Testing a bound from the variance for a quadratic-plus-cubic potential on the line

(a) A particle on the line has H = −d²/dx² + V with V = |x|³/4 − x²/2 (ħ²/2m = 1). E₀ is its lowest energy among odd states. Writing ψ = xf(|x|) makes f a radial function in 3 dimensions, with ∇²f = f″ + 2f′/x and weight x². Below, x stands for |x|. The state f = φ = e^(−x) has mean energy η and variance σ². Let C = η − σ. Prove or refute the claim E₀ ≥ C.
(b) A particle on the line has H = −d²/dx² + V with V = |x|³ − x²/2 (ħ²/2m = 1). The state f = φ = e^(−3x/2) has mean energy η and variance σ². The rest is as in (a).
(c) A particle on the line has H = −d²/dx² + V with V = 4|x|³ − x²/2 (ħ²/2m = 1). The state f = φ = e^(−2x) has mean energy η and variance σ². The rest is as in (a).

Bounds are rounded outwards (lower ones down, upper ones up), and in the proof C is rounded towards E₀. Gaps and percentages come from the rounded numbers as printed.

(a) For f = φ = e^(−x), (H + 1)f = (x³/4 − x²/2 + 2/x)φ. Averaging over the normalized φ², ⟨xⁿ⁺¹⟩/⟨xⁿ⟩ = (n + 3)/2, so ⟨1/x²⟩ = 2, ⟨1/x⟩ = 1, ⟨x⟩ = 3/2, ⟨x²⟩ = 3, ⟨x³⟩ = 15/2, ⟨x⁴⟩ = 45/2, ⟨x⁵⟩ = 315/4 and ⟨x⁶⟩ = 315. Then
  (f, (H + 1)f) = ⟨x³/4 − x²/2 + 2/x⟩ = 15/8 − 3/2 + 2 = 19/8
  ‖(H + 1)f‖² = ⟨x⁶/16 − x⁵/4 + x⁴/4 + x² − 2x + 4/x²⟩ = 315/16 − 315/16 + 45/8 + 3 − 3 + 8 = 109/8
so η = −1 + 19/8 = 11/8 and σ² = 109/8 − (19/8)² = 511/64. So C = 11/8 − √(511/64) = 11/8 − √511/8 < −1.45. Some point of the spectrum lies within σ of η, but it need not be the lowest.

For real W(x), integrating ‖f′ + Wf‖² by parts gives H = A†A + U, with A = d/dx + W and U = V + div W − W², where div W = W′ + 2W/x (it is enough to treat f that vanish near x = 0). As A†A ≥ 0, E₀ ≥ inf U, and a number lies under U if the difference can be written with no negative term. With W = ax, U = x³/4 − (a² + 1/2)x² + 3a, and inf U is largest near a = 0.439. For W = x/2,
  div W = 3/2 and W² = x²/4
  U = x³/4 − 3x²/4 + 3/2
  U − 1/2 = x³/4 − 3x²/4 + 1 = (x − 2)²(x/4 + 1/4) ≥ 0
so E₀ ≥ 1/2 = 0.5. That exceeds C, so the claim is true here.

Upper bound. The mean energy of any trial state is at least E₀. The state f = e^(−a²x²/2) has ⟨xⁿ⁺²⟩/⟨xⁿ⟩ = (n + 3)/(2a²) and ⟨x⟩ = 2/(√π·a), and kinetic energy 3a²/2. So ⟨H⟩ = 3a²/2 + 1/(√π·a³) − 3/(4a²), which has a minimum near a = 0.726, and a = 3/4 gives E₀ ≤ 27/32 + 64/(27√π) − 4/3 < 0.85.

So 0.50 ≤ E₀ ≤ 0.85, a gap of 32% of the height above the bottom of the well (1.11). Numerically (uncertified) E₀ ≈ 0.812. On the same scale the lower bound misses it by 28%, and the upper by 3.4%. C ≈ −1.451 lies below the numerical E₀ by 204% of that scale. The next level in this sector is near 3.36, against η ≈ 1.38.

(b) For f = φ = e^(−3x/2), (H + 9/4)f = (x³ − x²/2 + 3/x)φ. Averaging over the normalized φ², ⟨xⁿ⁺¹⟩/⟨xⁿ⟩ = (n + 3)/3, so ⟨1/x²⟩ = 9/2, ⟨1/x⟩ = 3/2, ⟨x⟩ = 1, ⟨x²⟩ = 4/3, ⟨x³⟩ = 20/9, ⟨x⁴⟩ = 40/9, ⟨x⁵⟩ = 280/27 and ⟨x⁶⟩ = 2240/81. Then
  (f, (H + 9/4)f) = ⟨x³ − x²/2 + 3/x⟩ = 20/9 − 2/3 + 9/2 = 109/18
  ‖(H + 9/4)f‖² = ⟨x⁶ − x⁵ + x⁴/4 + 6x² − 3x + 9/x²⟩ = 2240/81 − 280/27 + 10/9 + 8 − 3 + 81/2 = 10351/162
so η = −9/4 + 109/18 = 137/36 and σ² = 10351/162 − (109/18)² = 8821/324. So C = 137/36 − √(8821/324) < −1.412.

With W = ax, U = x³ − (a² + 1/2)x² + 3a, and inf U is largest near a = 1.11. For W = x,
  div W = 3 and W² = x²
  U = x³ − 3x²/2 + 3
  U − 5/2 = x³ − 3x²/2 + 1/2 = (x − 1)²(x + 1/2) ≥ 0
so E₀ ≥ 5/2 = 2.5. That exceeds C, so the claim is true here.

Upper bound. The state f = e^(−a²x²/2) has ⟨xⁿ⁺²⟩/⟨xⁿ⟩ = (n + 3)/(2a²) and ⟨x⟩ = 2/(√π·a), and kinetic energy 3a²/2. So ⟨H⟩ = 3a²/2 + 4/(√π·a³) − 3/(4a²), which has a minimum near a = 1.11, and a = 9/8 gives E₀ ≤ 243/128 + 2048/(729√π) − 16/27 < 2.891.

So 2.500 ≤ E₀ ≤ 2.891, a gap of 14% of the height above the bottom of the well (2.89). Numerically (uncertified) E₀ ≈ 2.8720. On the same scale the lower bound misses it by 13%, and the upper by 0.66%. C ≈ −1.4122 lies below the numerical E₀ by 148% of that scale. The next level in this sector is near 8.41, against η ≈ 3.81.

(c) For f = φ = e^(−2x), (H + 4)f = (4x³ − x²/2 + 4/x)φ. Averaging over the normalized φ², ⟨xⁿ⁺¹⟩/⟨xⁿ⟩ = (n + 3)/4, so ⟨1/x²⟩ = 8, ⟨1/x⟩ = 2, ⟨x⟩ = 3/4, ⟨x²⟩ = 3/4, ⟨x³⟩ = 15/16, ⟨x⁴⟩ = 45/32, ⟨x⁵⟩ = 315/128 and ⟨x⁶⟩ = 315/64. Then
  (f, (H + 4)f) = ⟨4x³ − x²/2 + 4/x⟩ = 15/4 − 3/8 + 8 = 91/8
  ‖(H + 4)f‖² = ⟨16x⁶ − 4x⁵ + x⁴/4 + 32x² − 4x + 16/x²⟩ = 315/4 − 315/32 + 45/128 + 24 − 3 + 128 = 27937/128
so η = −4 + 91/8 = 59/8 and σ² = 27937/128 − (91/8)² = 11375/128. So C = 59/8 − √(11375/128) = 59/8 − 5√910/16 < −2.051.

With W = ax, U = 4x³ − (a² + 1/2)x² + 3a, and inf U is largest near a = 2.13. For W = 2x,
  div W = 6 and W² = 4x²
  U = 4x³ − 9x²/2 + 6
  U − 41/8 = 4x³ − 9x²/2 + 7/8 = (x − 3/4)²(4x + 3/2) + 1/32 ≥ 0
so E₀ ≥ 41/8 = 5.125. That exceeds C, so the claim is true here.

Upper bound. The state f = e^(−a²x²/2) has ⟨xⁿ⁺²⟩/⟨xⁿ⟩ = (n + 3)/(2a²) and ⟨x⟩ = 2/(√π·a), and kinetic energy 3a²/2. So ⟨H⟩ = 3a²/2 + 16/(√π·a³) − 3/(4a²), which has a minimum near a = 1.53, and a = 3/2 gives E₀ ≤ 27/8 + 128/(27√π) − 1/3 < 5.717.

So 5.125 ≤ E₀ ≤ 5.717, a gap of 10% of the height above the bottom of the well (5.69). Numerically (uncertified) E₀ ≈ 5.6884. On the same scale the lower bound misses it by 9.9%, and the upper by 0.50%. C ≈ −2.0519 lies below the numerical E₀ by 136% of that scale. The next level in this sector is near 16.0, against η ≈ 7.38.